Ground-state bootstrap of a ring of double wells

On the whole of ℝ⁴, with ħ = 1, H = ½(p_x² + p_y² + p_z² + p_w²) + V and
  V = −(x² + y² + z² + w²) + (x⁴ + y⁴ + z⁴ + w⁴) + 0.25[(x − w)⁴ + (x − y)⁴ + (y − z)⁴ + (z − w)⁴] − 0.5x.
Bound the ground energy E₀ on both sides.

Bounds, including derived ones, are rounded outwards (lower ones down, upper ones up). Widths, growth factors and percentages come from the printed numbers.

Expanded, V = 1.5x⁴ − x³y − x³w + 1.5x²y² + 1.5x²w² − xy³ − xw³ + 1.5y⁴ − y³z + 1.5y²z² − yz³ + 1.5z⁴ − z³w + 1.5z²w² − zw³ + 1.5w⁴ − x² − y² − z² − w² − 0.5x. The ground state is invariant under (y, w) → (w, y). The partial derivatives of V are
  V_x = 6x³ − 3x²y − 3x²w + 3xy² + 3xw² − y³ − w³ − 2x − 0.5
  V_y = −x³ + 3x²y − 3xy² + 6y³ − 3y²z + 3yz² − z³ − 2y
  V_z = −y³ + 3y²z − 3yz² + 6z³ − 3z²w + 3zw² − w³ − 2z
  V_w = −x³ + 3x²w − 3xw² − z³ + 3z²w − 3zw² + 6w³ − 2w
Stationarity, ⟨[H, O]⟩ = 0, gives
  O = xp_x: ⟨p_x²⟩ = 6⟨x⁴⟩ − 3⟨x³y⟩ − 3⟨x³w⟩ + 3⟨x²y²⟩ + 3⟨x²w²⟩ − ⟨xy³⟩ − ⟨xw³⟩ − 2⟨x²⟩ − 0.5⟨x⟩
  O = yp_y: ⟨p_y²⟩ = −⟨x³y⟩ + 3⟨x²y²⟩ − 3⟨xy³⟩ + 6⟨y⁴⟩ − 3⟨y³z⟩ + 3⟨y²z²⟩ − ⟨yz³⟩ − 2⟨y²⟩
  O = zp_z: ⟨p_z²⟩ = −⟨y³z⟩ + 3⟨y²z²⟩ − 3⟨yz³⟩ + 6⟨z⁴⟩ − 3⟨z³w⟩ + 3⟨z²w²⟩ − ⟨zw³⟩ − 2⟨z²⟩
  O = p_x: 6⟨x³⟩ − 3⟨x²y⟩ − 3⟨x²w⟩ + 3⟨xy²⟩ + 3⟨xw²⟩ − ⟨y³⟩ − ⟨w³⟩ − 2⟨x⟩ − 0.5 = 0
  O = p_y: −⟨x³⟩ + 3⟨x²y⟩ − 3⟨xy²⟩ + 6⟨y³⟩ − 3⟨y²z⟩ + 3⟨yz²⟩ − ⟨z³⟩ − 2⟨y⟩ = 0
  O = xp_y − yp_x: −⟨x⁴⟩ − 3⟨x³y⟩ + 3⟨x²yw⟩ + 3⟨xy³⟩ − 3⟨xy²z⟩ + 3⟨xyz²⟩ − 3⟨xyw²⟩ − ⟨xz³⟩ + ⟨y⁴⟩ + ⟨yw³⟩ + 0.5⟨y⟩ = 0
So E₀ = ⟨ε⟩, with ε = 4.5x⁴ − 3x³y − 3x³w + 4.5x²y² + 4.5x²w² − 3xy³ − 3xw³ + 4.5y⁴ − 3y³z + 4.5y²z² − 3yz³ + 4.5z⁴ − 3z³w + 4.5z²w² − 3zw³ + 4.5w⁴ − 2x² − 2y² − 2z² − 2w² − 0.75x.

Every state has ⟨O†O⟩ ≥ 0, and the ground state also has ⟨O†[H, O]⟩ ≥ 0, as O cannot lower its energy. For O = ∂_x + W, with a polynomial W, these are ⟨P⟩ ≥ 0 and ⟨N⟩ ≥ 0, where
  P = xV_x + W² − W_x, N = ½V_xx − 2WV_x + 0.5|∇W|², and likewise in the other variables.

From above:
  O = ∂_x + 2.9x − 0.2y − 0.2w: N₁ = −34.8x⁴ + 19.8x³y + 19.8x³w − 18.6x²y² − 2.4x²yw − 18.6x²w² + 7xy³ + 1.2xy²w + 1.2xyw² + 7xw³ − 0.4y⁴ − 0.4y³w − 0.4yw³ − 0.4w⁴ + 20.6x² − 3.8xy − 3.8xw + 1.5y² + 1.5w² + 2.9x − 0.2y − 0.2w + 3.245
  O = ∂_y − 0.2x + 3y − 0.1z: N₂ = −0.4x⁴ + 7.2x³y − 0.2x³z − 19.2x²y² + 0.6x²yz + 20.4xy³ − 1.8xy²z + 1.2xyz² − 0.4xz³ − 36y⁴ + 19.2y³z − 18.6y²z² + 6.6yz³ − 0.2z⁴ + 1.5x² − 3.8xy + 21y² − 3.4yz + 1.5z² + 3.525
  O = ∂_z − 0.1y + 3z − 0.1w: N₃ = −0.2y⁴ + 6.6y³z − 0.2y³w − 18.6y²z² + 0.6y²zw + 19.2yz³ − 1.2yz²w + 0.6yzw² − 0.2yw³ − 36z⁴ + 19.2z³w − 18.6z²w² + 6.6zw³ − 0.2w⁴ + 1.5y² − 3.4yz + 21z² − 3.4zw + 1.5w² + 3.51
  O = ∂_w − 0.2x − 0.1z + 3w: N₄ = −0.4x⁴ − 0.2x³z + 7.2x³w + 0.6x²zw − 19.2x²w² − 0.4xz³ + 1.2xz²w − 1.8xzw² + 20.4xw³ − 0.2z⁴ + 6.6z³w − 18.6z²w² + 19.2zw³ − 36w⁴ + 1.5x² − 3.8xw + 1.5z² − 3.4zw + 21w² + 3.525
  −ε − 0.17N₁ − 0.15N₂ − 0.15N₃ − 0.15N₄ − 0.1V_x − 0.02V_y + 0.01V_z − 0.02V_w = 1.536x⁴ − 1.446x³y + 0.06x³z − 1.446x³w + 1.542x²y² − 0.09x²yz + 0.408x²yw − 0.09x²zw + 1.542x²w² − 1.25xy³ + 0.27xy²z − 0.204xy²w − 0.18xyz² − 0.204xyw² + 0.12xz³ − 0.18xz²w + 0.27xzw² − 1.25xw³ + 0.998y⁴ − 0.87y³z + 0.098y³w + 1.08y²z² − 0.09y²zw − 0.87yz³ + 0.18yz²w − 0.09yzw² + 0.098yw³ + 0.96z⁴ − 0.87z³w + 1.08z²w² − 0.87zw³ + 0.998w⁴ − 0.56x³ + 0.24x²y + 0.24x²w − 0.24xy² − 0.24xw² − 0.03y³ + 0.09y²z − 0.09yz² + 0.1z³ − 0.09z²w + 0.09zw² − 0.03w³ − 1.952x² + 1.216xy + 1.216xw − 1.63y² + 1.02yz − 1.6z² + 1.02zw − 1.63w² + 0.457x + 0.074y − 0.02z + 0.074w − 2.08565
This is −3.8 plus a sum of squares, whose exact Gram matrix has size 15.
Hence E₀ ≤ 3.8.

Give weight 1 to x, y, z and w and weight 2 to each momentum. Both conditions, for all O up to a total weight, and stationarity, for products of two such O, form a semidefinite program in the moments. Its least and greatest ⟨H⟩ bound E₀, and its duals are checked exactly. The width between the bounds is relative to the zero-point energy, E₀ − min V ≈ 3.59.

constraints | free moments | lower | upper | width | seconds
⟨V⟩ with position moments only | 45 | −1.3806 | none | — | 0.03
weight 2, without ⟨O†[H, O]⟩ ≥ 0 | 39 | 1.17 | none | — | 0.06
weight 2 (19 operators) | 63 | 1.17 | 3.49 | 0.65 | 0.1
weight 3 (55 operators) | 235 | 2.189 | 2.39 | 0.056 | 7

Trial states give E₀ ≤ 2.38 (Hartree product) and E₀ ≤ 2.206 (15 oscillator states a variable).

With constraints left out at weight 3, each bound's distance from the opposite end of the best interval, [2.189, 2.206], grows by the factor in brackets:

restriction | lower | upper
momenta appear in no product | 2.168 (×2.2) | 3.37 (×5.9)
no O above weight 2 mixes variables | 2.06 (×8.6) | 2.54 (×1.7)
no O above weight 2 mixes three variables | 2.188 (×1.1) | 2.39 (×1.0)
no O of weight 3 acts on x | 1.89 (×19) | 2.75 (×2.8)
no O of weight 3 acts on z | 1.87 (×20) | 2.72 (×2.6)

The same constraints bound other means. The further columns are uncertified.

mean of | certified at weight 3 | a loose optimum at weight 2, without ⟨O†[H, O]⟩ ≥ 0 | Hartree product state
x | [0.162, 0.254] | 0.091 | 0.22
y | [0.048, 0.143] | 0.029 | 0.12
z | [0.016, 0.117] | 0.016 | 0.091
x² | [0.306, 0.355] | 0.42 | 0.30
y² | [0.283, 0.325] | 0.42 | 0.27
z² | [0.279, 0.323] | 0.42 | 0.27
xy | [0.062, 0.108] | 0.11 | 0.026
zw | [0.053, 0.095] | 0.11 | 0.011
yw | [0.019, 0.073] | 0.075 | 0.014

The covariance of x and y is in [0.025, 0.101], so they are correlated. A Gaussian with variances 0.24, 0.25, 0.25 and 0.25, centred at (0.2, 0.1, 0.08, 0.1), gives E₀ ≤ 2.450, above the best upper bound by 6.8% of the zero-point energy. The harmonic approximation min V + ½Σω, with min V ≈ −1.381 and ω ≈ 2.00, 2.01, 2.01, 2.43, gives 2.844, which is provably too high.